Ising model on the stuffed kagome lattice, with J₁, J₁′ and h

The infinite stuffed kagome lattice consists of the integer points (x, y), of type A where x and y are both even and B elsewhere, with metric R² = x² + xy + y². Each site has a spin σ = ±1, and H = Σ J σᵢσⱼ − Σ h σᵢ, counting each pair once, with couplings labelled by symmetry class.

class | R² | example | pairs per site
1 | 1 | (0,0) to (1,0), A–B | 3/2
1′ | 1 | (1,0) to (0,1), B–B | 3/2

Bound the ground-state energy per site, E₀, for (J₁, J₁′, h) = (3, 2, 1), (−1, 1, 1) and (−8, 1, 1).

With spatial averages M = ⟨σ⟩ and C = ⟨σᵢσⱼ⟩, the energy per site is E = (3/2)J₁C₁ + (3/2)J₁′C₁′ − (1/4)hM_A − (3/4)hM_B. An inequality that holds in every state of a small cluster can be averaged over all the cluster's symmetry images. That makes it a linear constraint on these moments in any configuration, periodic or not. Below, a, b, c, … are the values on a cluster's sites, in order, and brackets give the classes of their pairs. Each step adds a constraint that the last optimum violates, and minimizes E again. The steps were picked from a wider search, with the final certificate known.

For (3, 2, 1), E = −(1/4)M_A − (3/4)M_B + (9/2)C₁ + 3C₁′. Term by term, E ≥ −17/2 at the moments (M_A, M_B, C₁, C₁′) = (1, 1, −1, −1).
On the pair a (1,0), b (0,1) [types BB; in class 1′], L₁ = ⟨(1−a)(1−b)⟩ = 1 − 2M_B + C₁′ ≥ 0. It was −2 at the last optimum; now linear programming gives E ≥ −31/4 at (1, 0, −1, −1).
On (0,0), (1,0) [types AB; in class 1], L₂ = ⟨(1−a)(1−b)⟩ = 1 − M_A − M_B + C₁ ≥ 0. It was −1; now E ≥ −15/2 at (0, 0, −1, −1).
On the equilateral triangle a (0,0), b (1,0), c (0,1) [types ABB; ab, ac in class 1; bc in 1′], ⟨(a+b+c)²⟩ = 3 + 4C₁ + 2C₁′ ≥ 1, as the sum is odd, so L₃ = 1 + 2C₁ + C₁′ ≥ 0. It was −2; now E ≥ −13/4 at (1, 0, 0, −1).
On (1,0), (0,1), (1,1) [types BBB; all pairs in class 1′], (a+b+c)² ≥ 1 gives L₄ = 1 + 3C₁′ ≥ 0. It was −2; now E ≥ −17/6 at (1/3, 1/3, −1/3, −1/3).
The certificate is E + 17/6 = (1/4)L₁ + (1/4)L₂ + (17/8)L₃ + (5/24)L₄, in which no term is negative. From above, a search of periodic cells suggests σ = −1 only where x − y ≡ 0 mod 3 (12-site √3×√3 cell). Per cell 12 of 18 and 12 of 18 pairs are antiparallel, which matches the optimum, so E₀ = −17/6.
Relative to the ordering energy (a uniformly random configuration’s energy minus this one’s), 17/6, the gap went 200%, 174%, 165%, 15%, 0, and dropping one constraint reopens it to 12% (L₁), 5.9% (L₂), 100% (L₃) or 15% (L₄). For general couplings the multipliers are h/4 on L₁, h/4 on L₂, (6J₁ − h)/8 on L₃ and (12J₁′ − 6J₁ − h)/24 on L₄. Varying h alone, the proof holds for 0 ≤ h ≤ 6. Above 6 the structure is beaten by σ = −1 on type A and σ = +1 on type B, with moments (−1, 1, −1, 1).

For (−1, 1, 1), E = −(1/4)M_A − (3/4)M_B − (3/2)C₁ + (3/2)C₁′. With L₁ to L₄, E ≥ −5/2 at (1, 1/3, 1, −1/3).
On the sites of L₂, L₅ = ⟨(1−a)(1+b)⟩ = 1 − M_A + M_B − C₁ ≥ 0. It was −2/3; now E ≥ −7/3 at (1/3, 1/3, 1, −1/3).
On the sites of L₃, (b+c−a)² ≥ 1 gives L₆ = 1 − 2C₁ + C₁′ ≥ 0. It was −4/3; now E ≥ −3/2 at (1, 1/3, 1/3, −1/3).
The certificate is E + 3/2 = (3/8)L₁ + (1/8)L₄ + (3/4)L₆ + (1/4)(1 − M_A). Take σ = −1 only at (0,1), with periods (2,0), (0,2) (4-site cell). Per cell 2 of 6 and 4 of 6 pairs are antiparallel, which matches the optimum, so E₀ = −3/2.
Relative to the ordering energy, 3/2, the gap went 67%, 56%, 0, and dropping one constraint reopens it to 22% (L₁), 17% (L₄) or 56% (L₆). For general couplings the multipliers are 3h/8 on L₁, (2J₁ + 4J₁′ − h)/8 on L₄, −3J₁/4 on L₆ and h/4 on (1 − M_A). Varying h alone, the proof holds for 0 ≤ h ≤ 2. Above 2 the structure is beaten by σ = +1 everywhere, with moments (1, 1, 1, 1).

For (−8, 1, 1), E = −(1/4)M_A − (3/4)M_B − 12C₁ + (3/2)C₁′. With L₁ to L₆, E ≥ −23/2 at (1, 1, 1, 1).
The certificate is E + 23/2 = (3/8)L₁ + (9/8)L₆ + (1/4)(1 − M_A) + (39/4)(1 − C₁). Take σ = +1 everywhere. Per cell 0 of 6 and 0 of 6 pairs are antiparallel, which matches the optimum, so E₀ = −23/2.
Relative to the ordering energy, 23/2, dropping one constraint reopens the gap to 12% (L₆). Dropping just L₁ costs nothing. As C₁′ = 1 + L₆ − 2(1 − C₁), and C₁′ ≤ 1 always, any configuration within ε of E₀ has 1 − (8/39)ε ≤ C₁′ ≤ 1.

The searches whose results were kept took 0.4 s.